Symmetry sectors of the spin-1/2 XXZ model on a graph of six sites and nine bonds

The bonds ⟨ij⟩ are 1–2, 1–3, 1–4, 2–3, 2–4, 3–4, 4–5, 4–6, 5–6. H = Σ J [SᵢˣSⱼˣ + SᵢʸSⱼʸ + Δ SᵢᶻSⱼᶻ], in the sector whose total Sᶻ is N below its maximum. Enclose the lowest eigenvalue E₀, and find its symmetry, for
  (a) N = 3; J = 4; Δ = 0
  (b) N = 3; J = 4 on 4–5, 4–6, 5–6 and 16 elsewhere; Δ = −1/2

Bounds are rounded outwards (lower ones down, upper ones up), and the distance from E₀ to the levels of any other sector is rounded down.

(a) Split the 20 states by their signs under the site swap (1 2)(5 6), the site swap (1 2) and ↑ ↔ ↓. In a sector, the amplitudes of a few configurations fix the rest, and each row below gives Hψ at one of them.

Sector (+ + +), on ↓↓↓↑↑↑, ↓↓↑↓↑↑, ↓↓↑↑↓↑, ↓↑↓↓↑↑, ↓↑↓↑↓↑: [[0, 2, 0, 4, 0], [2, 0, 4, 4, 0], [0, 2, 2, 0, 8], [2, 2, 0, 2, 4], [0, 0, 4, 2, 6]]. Its characteristic polynomial is x⁵ − 10x⁴ − 40x³ + 256x² + 400x − 480 = (x² + 4x − 4)(x³ − 14x² + 20x + 120). At x = −3 − u, x³ − 14x² + 20x + 120 is −(u³ + 23u² + 131u + 93), which has no zero for u ≥ 0. The lowest root is −2 − 2√2 ≈ −4.8284.

Sector (+ + −), on ↓↓↓↑↑↑, ↓↓↑↓↑↑, ↓↓↑↑↓↑, ↓↑↓↓↑↑, ↓↑↓↑↓↑: [[0, 2, 0, 4, 0], [2, 0, 4, 4, 0], [0, 2, 2, 0, 0], [2, 2, 0, 2, 4], [0, 0, 0, 2, 2]]. Its polynomial is x⁵ − 6x⁴ − 24x³ + 96x² + 144x − 288 = (x² − 12)(x³ − 6x² − 12x + 24). At x = −3 − u, x³ − 6x² − 12x + 24 is −(u³ + 15u² + 51u + 21). The lowest root is −2√3 ≈ −3.4641.

Sector (+ − +), on ↓↑↓↑↓↑: one level, −2.

Sector (+ − −), on ↓↑↓↑↓↑: one level, −6.

Sector (− + +), on ↓↓↑↑↓↑, ↓↑↓↑↓↑: [[−2, 0], [0, −2]]. Each diagonal entry, less the sizes of the rest of its row, gives the start of a Gershgorin disc: −2, −2. So no level is below −2.

Sector (− + −), on ↓↓↑↑↓↑, ↓↑↓↑↓↑: [[−2, 8], [4, 2]]. Its polynomial is x² − 36 = (x − 6)(x + 6). The lowest root is −6.

Sector (− − +), on ↓↑↓↓↑↑, ↓↑↓↑↓↑: [[−2, 4], [2, −2]]. Its polynomial is x² + 4x − 4. The lowest root is −2 − 2√2 ≈ −4.8284.

Sector (− − −), on ↓↑↓↓↑↑, ↓↑↓↑↓↑: [[−2, 4], [2, 2]]. Its polynomial is x² − 12. The lowest root is −2√3 ≈ −3.4641.

So E₀ = −6, in sectors (+ − −) and (− + −). Every level of the other sectors is at least 1.17 higher. A bound from the fully symmetric sector alone would have been false.

(b) Split the 20 states by their signs under the site swap (1 2)(5 6), the site swap (1 2) and ↑ ↔ ↓.

Sector (+ + +), on ↓↓↓↑↑↑, ↓↓↑↓↑↑, ↓↓↑↑↓↑, ↓↑↓↓↑↑, ↓↑↓↑↓↑: [[−3/2, 8, 0, 16, 0], [8, 1/2, 4, 16, 0], [0, 2, 13/2, 0, 32], [8, 8, 0, 17/2, 4], [0, 0, 16, 2, 45/2]]. Its polynomial is x⁵ − (73/2)x⁴ − (987/2)x³ + (43783/4)x² + (2623525/16)x + 16865739/32 = (x + 11/2)(x + 23/2)(x³ − (107/2)x² + (1411/4)x + 66663/8). At x = −10 − u, x³ − (107/2)x² + (1411/4)x + 66663/8 is −(u³ + 83.5u² + 1722.75u + 1544.625). The factor x + 23/2 vanishes at −23/2 = −11.5 and x + 11/2 vanishes at −11/2 = −5.5. The lowest root is −23/2 = −11.5.

Sector (+ + −), on ↓↓↓↑↑↑, ↓↓↑↓↑↑, ↓↓↑↑↓↑, ↓↑↓↓↑↑, ↓↑↓↑↓↑: [[−3/2, 8, 0, 16, 0], [8, 1/2, 4, 16, 0], [0, 2, 13/2, 0, 0], [8, 8, 0, 17/2, 4], [0, 0, 0, 2, 13/2]]. Its polynomial is x⁵ − (41/2)x⁴ − (411/2)x³ + (9959/4)x² + (137893/16)x − 2536725/32 = (x² + x − 227/4)(x³ − (43/2)x² − (509/4)x + 11175/8). At x = −9.2 − u, x³ − (43/2)x² − (509/4)x + 11175/8 is −(u³ + 49.1u² + 522.27u + 30.873), and at x = −9.1 it has the other sign, 20.864. The factor x² + x − 227/4 first vanishes at −1/2 − √57 ≈ −8.05. So the lowest root lies between −9.2 and −9.1.

Sector (+ − +), on ↓↑↓↑↓↑: one level, 5/2.

Sector (+ − −), on ↓↑↓↑↓↑: one level, −27/2.

Sector (− + +), on ↓↓↑↑↓↑, ↓↑↓↑↓↑: [[5/2, 0], [0, 5/2]]. Gershgorin's discs start at 5/2, 5/2. So no level is below 5/2.

Sector (− + −), on ↓↓↑↑↓↑, ↓↑↓↑↓↑: [[5/2, 32], [16, 37/2]]. Its polynomial is x² − 21x − 1863/4 = (x − 69/2)(x + 27/2). The lowest root is −27/2 = −13.5.

Sector (− − +), on ↓↑↓↓↑↑, ↓↑↓↑↓↑: [[−15/2, 4], [2, −19/2]]. Gershgorin's discs start at −23/2, −23/2. So no level is below −23/2.

Sector (− − −), on ↓↑↓↓↑↑, ↓↑↓↑↓↑: [[−15/2, 4], [2, 13/2]]. Gershgorin's discs start at −23/2, 9/2. So no level is below −23/2.

So E₀ = −27/2 = −13.5, in sectors (+ − −) and (− + −). Every level of the other sectors is at least 2.00 higher. A bound from the fully symmetric sector alone would have been false.